Certifying the spin gap of a 12-site piece of the triangular lattice in the attractive Hubbard model

The sites, with one orbital each, lie on a triangular grid:

     1
   2   3   4
 5   6       7   8
       9  10  11
            12

The 18 nearest-neighbour bonds are 1–2–3–4, 5–6, 7–8, 9–10–11–12, 1–3, 2–5, 2–6, 3–6, 4–7, 6–9, 7–10, 7–11, 8–11 and 10–12. The Hamiltonian is H = −t Σ hᵢⱼ + Σ εᵢnᵢ + U Σ nᵢ↑nᵢ↓, where hᵢⱼ = Σσ (c†ᵢσ cⱼσ + h.c.) hops along a bond. Here t = −1 and U = −4, so energies are in units of |t|. The site energy εᵢ is 2 on sites 3, 6, 7 and 10, and 0 elsewhere.

For 10 electrons in this finite lattice model, E(S) is the lowest energy with total spin S. Which spin lies lowest, and by how much?

Bounds are rounded outwards (lower ones down, upper ones up). Gaps and percentages come from the rounded numbers.

The one-electron levels are −1.4557, −1.4393, −1.3028, −0.7755, −0.6180, 0, 0.3389, 0.7995, 1.6180, 2.3028, 4.1004 and 4.4317, so 10 free electrons close a shell below a gap of 0.6180. Site by site, the frontier orbitals are (0.43, 0, −0.26, 0, −0.43, 0.26, 0.26, −0.43, 0, −0.26, 0, 0.43) at −0.6180 and (0.41, 0, 0, −0.41, −0.41, 0, 0, 0.41, 0.41, 0, 0, −0.41) at 0. Lieb's theorem for attraction gives a singlet ground state, but not the size of the gap. The table has the first four of the six possible spins.

S | multiplets | free electrons | E(S) ≤ (Lanczos vector)
0 | 169,884 | −11.18 | −24.659
1 | 283,140 | −10.56 | −22.564
2 | 141,570 | −9.45 | −19.117
3 | 30,030 | −7.35 | −14.637

The trial states suggest Δ = E(1) − E(0) ≈ 2.095, but a positive lower bound on Δ needs a lower bound on E(1) above −24.659. We minimize ⟨H⟩ over moments for which ⟨A†B⟩ is a positive semidefinite matrix, and verify the dual solution in interval arithmetic. The sector enters as ⟨A†Z⟩ = 0 for Z = Σnᵢ − 10 and the total Sᶻ − S and S⁺, which annihilate a multiplet's top state. Moments are averaged over the four permutations of the sites that preserve H. Rung 0 draws A and B from 1, cᵢσ, nᵢ, nᵢ↑nᵢ↓, cᵢ↑cᵢ↓ and the spins Sᵢ, and each later rung adds a family, all together with adjoints, spin-rotated images and i ↔ j.

rung | added | moments | seconds | E(0) ≥ | E(1) ≥ | Δ ≥ | Δ ≤
0 | – | 147 and 261 | 0.2 | −31.183 | −26.565 | −1.906 | 8.619
1 | nᵢ↓cᵢ↑ on the 12 sites | 202 and 371 | 0.2 | −25.421 | −23.629 | 1.030 | 2.857
2 | c†ⱼ↓cᵢ↑cᵢ↓ on the 18 bonds | 530 and 1024 | 1.5 | −25.265 | −23.266 | 1.393 | 2.701
3 | nᵢcⱼ↑ on the 18 bonds | 1071 and 2097 | 7.5 | −24.879 | −22.889 | 1.770 | 2.315
4 | c†ᵢσ cⱼσ′ and cᵢσ cⱼσ′ on the 18 bonds | 1415 and 3036 | 19 | −24.875 | −22.886 | 1.773 | 2.311

Rung 1 is the first to prove Δ > 0, and the last bracket is 26% as wide as the expected gap. For the other spins, rung 0 without the condition on S⁺ gives E(S) ≥ −21.451 for all S ≥ 2. So the ground state is a singlet, and these bounds put every other spin at least 1.773 higher. The differences of each rung's two lower bounds, 1.792, 1.999, 1.990 and 1.989 from rung 1 on, are only estimates. At rung 3, a rotation-invariant mixture with only ⟨S²⟩ ≥ 2 has 1071 moments and gives E(1) ≥ −24.879, a loss of 1.990. Keeping Sᶻ = 1 but dropping the condition on S⁺ gives −22.889, with no loss at these digits.

Some uncertified moments at rung 4, beside the symmetry-averaged trial states', are:

moment | S = 0, optimum | S = 0, trial | S = 1, optimum | S = 1, trial
⟨Sᶻ₁⟩ | 0.000 | 0.000 | 0.112 | 0.139
⟨Sᶻ₂⟩ | 0.000 | 0.000 | 0.103 | 0.109
⟨Sᶻ₃⟩ | 0.000 | 0.000 | 0.045 | 0.034
⟨Sᶻ₄⟩ | 0.000 | 0.000 | 0.082 | 0.044
⟨h₁₂⟩ | −0.992 | −0.964 | −1.048 | −1.113
⟨h₁₃⟩ | −0.329 | −0.250 | −0.470 | −0.349
⟨h₂₃⟩ | −0.241 | −0.226 | −0.299 | −0.232
⟨h₃₄⟩ | −0.729 | −0.701 | −0.741 | −0.732
⟨h₃₆⟩ | −0.110 | −0.071 | −0.176 | −0.157
electrons per orbital at −0.7755 | 1.707 | 1.712 | 1.665 | 1.773
electrons per orbital at −0.6180 | 1.124 | 0.962 | 1.246 | 0.987
electrons per orbital at 0.0000 | 0.929 | 1.060 | 0.783 | 1.066
electrons per orbital at 0.3389 | 0.309 | 0.328 | 0.296 | 0.181

For other values of U the first rungs give these lower bounds on Δ.

U | E(0) ≤ | E(1) ≤ | difference | rung 1 | rung 2 | rung 3
−8 | −42.818 | −37.302 | 5.516 | 3.973 | 4.605 | 5.157
−2 | −16.876 | −15.967 | 0.909 | 0.344 | 0.506 | 0.702
1 | −9.057 | −8.459 | 0.598 | 0.289 | 0.339 | 0.421
2 | −7.326 | −6.756 | 0.570 | −0.224 | −0.139 | 0.069
4 | −4.878 | −4.534 | 0.344 | −1.228 | −1.086 | −0.608
8 | −2.640 | −2.556 | 0.084 | −2.260 | −2.127 | −1.155
16 | −1.384 | −1.358 | 0.026 | −2.745 | −2.669 | −1.178